Exactly solvable pieces for the spin-1/2 Heisenberg model on the pendant-spin rutile net, J = (3/4, −1, 2/3, 1/4)

Spins 1/2 sit on the infinite rutile net with one extra site hanging from every site. Its 3D cell has twelve sites (A1, A2, B1 to B4, C1, C2, D1 to D4), and B1(1,−1,0) is B1 shifted by (1,−1,0) cells. Each cell's 18 bonds form four symmetry classes:
class 1, J₁ = 3/4: A1–B3, A1–B4, A2–B1(1,−1,0), A2–B2 (making three-site paths)
class 2, J₂ = −1: A1–B1, A1–B1(0,0,−1), A1–B2, A1–B2(0,0,−1), A2–B3(0,−1,0), A2–B3(0,−1,1), A2–B4(1,0,0), A2–B4(1,0,1) (making one-dimensional strands)
class 3, J₃ = 2/3: A1–C1, A2–C2 (to the pendant sites, making dimers)
class 4, J₄ = 1/4: B1–D1, B2–D2, B3–D3, B4–D4 (to the pendant sites, making dimers)
H = Σ J Sᵢ·Sⱼ counts each bond once, with ħ = 1. Bound the ground-state energy per site, e.

Decimal bounds are rounded outwards (lower ones down, upper ones up). Gaps and percentages come from the printed numbers.

Let cₖ be the mean of ⟨S·S⟩ over class k. The classes have 1/3, 2/3, 1/6 and 1/3 bonds per site, so e = (1/4)c₁ − (2/3)c₂ + (1/9)c₃ + (1/12)c₄. An operator inequality on a small piece, averaged over its symmetry copies, constrains c₁, c₂, c₃ and c₄ in any state. Minimizing e under such constraints gives a lower bound. A piece's sites are numbered as listed, and a sum of spins shares its letter with its quantum number.

Single bonds allow −3/4 ≤ c₁, c₂, c₃, c₄ ≤ 1/4, so e ≥ −1/2, with the optimum c = (−3/4, 1/4, −3/4, −3/4).

Stars.
(a) On the two-arm star {A1, B3, C1}, K = S₂+S₃ and T = S₁+K give S₁·K = (1/2)T(T+1) − (1/2)K(K+1) − 3/8, with minimum −1 at (K, T) = (1, 1/2) (next 0 at (0, 1/2), then 1/2 at (1, 3/2)). Its bonds 1–2 (class 1) and 1–3 (class 3) give c₁ + c₃ ≥ −1, which the last optimum's −3/2 violates.
(b) The two-arm star {B1, D1, A2(−1,1,0)} has the levels of (a). Its bonds 1–3 (class 1) and 1–2 (class 4) give c₁ + c₄ ≥ −1, which the last optimum's −3/2 violates.
(c) On the three-arm star {A1, B3, B4, C1}, K = S₂+S₃+S₄ and T = S₁+K give S₁·K = (1/2)T(T+1) − (1/2)K(K+1) − 3/8, with minimum −5/4 at (K, T) = (3/2, 1) (next −3/4 at (1/2, 0), then 1/4 at (1/2, 1)). Its bonds 1–2, 1–3 (class 1) and 1–4 (class 3) give 2c₁ + c₃ ≥ −5/4, which the last optimum's −9/4 violates.
By c₂ ≤ 1/4, (a), (b) and (c), e = (2/3)(−c₂) + (1/18)(c₁ + c₃) + (1/12)(c₁ + c₄) + (1/18)(2c₁ + c₃) ≥ −1/6 − 1/18 − 1/12 − 5/72 = −3/8, now at c = (−1/4, 1/4, −3/4, −3/4).

Complete multipartite pieces gain nothing, as c = (−1/4, 1/4, −3/4, −3/4) still satisfies the one inequality kept for these pieces: 4c₂ ≥ −2, from equal weights on the square {A1, A1(0,0,1), B1, B2} (opposite corners first).

Trial states give upper bounds.
Put A2, B3, B4, C1, D1 and D2 down and A1, B1, B2, C2, D3 and D4 up in every cell. Then 4 of 4, 0 of 8, 2 of 2 and 4 of 4 bonds are antiparallel, so c = (−1/4, 1/4, −1/4, −1/4) and e ≤ −5/18 < −0.2777.
On each antiparallel bond, with i up and j down, now apply exp(−2iθ SˣᵢSʸⱼ), and write s = sin θ, u = cos θ. These gates commute, and a partner of spin S shortens a site's mean spin by u^(2S). Summing 2S over a site's partners gives m = 3 (A1, A2), 2 (B1, B2, B3, B4) and 1 (C1, C2, D1, D2, D3, D4). With g = uᵐ⁻¹, a gated bond's ⟨S·S⟩ is multiplied by gᵢgⱼ + s(gᵢ + gⱼ), and any other's by u^(2S) for each partner that its ends don't share:
  c₁ = −(1/4)u³ − (1/4)su − (1/4)su²
  c₂ = (1/4)u⁵
  c₃ = −(1/4)u² − (1/4)s − (1/4)su²
  c₄ = −(1/4)u − (1/4)s − (1/4)su
At s = 0.2, c ≈ (−0.3321, 0.2257, −0.338, −0.3439) and e ≤ −0.2997.

Each row keeps the pieces above it, except in the last column. Gaps run from the exact fractions above to the −0.2997 of the gated state, relative to its magnitude.
pieces added | inequalities kept for these pieces (the strongest for each left side) | e ≥ | gap | e ≥ from these and single bonds
single bonds | 8 | −0.5000 | 67% | −0.5000
stars | 21 | −0.3750 | 25% | −0.3750
complete multipartite pieces | 1 | −0.3750 | 25% | −0.5000
Of the inequalities kept in all rows together, 18 aren't printed above, as no bound in the table needs them.

So −0.3750 ≤ e ≤ −0.2997. The gated state leaves slack 0.0243 in c₂ ≤ 1/4, 0.3299 in (a), 0.3240 in (b) and 0.2478 in (c). Multiplied by 2/3, 1/18, 1/12 and 1/18, that is 22%, 24%, 36% and 18% of the gap of 0.0753. With e ≤ −0.2997, single bonds and the lettered inequalities force c₁ ≤ 0.052; c₂ ≥ 0.137.

Varying J₄ alone also uses:
  2c₁ ≥ −1, from equal weights on the two-arm star {A1, B3, B4}
The bound is then a broken line:
J₄ | optimal c | e ≥
0 to 1/12 | (−1/2, 1/4, −1/4, −1/2) | −23/72 − (1/6)J₄
1/12 to 2 | (−1/4, 1/4, −3/4, −3/4) | −5/16 − (1/4)J₄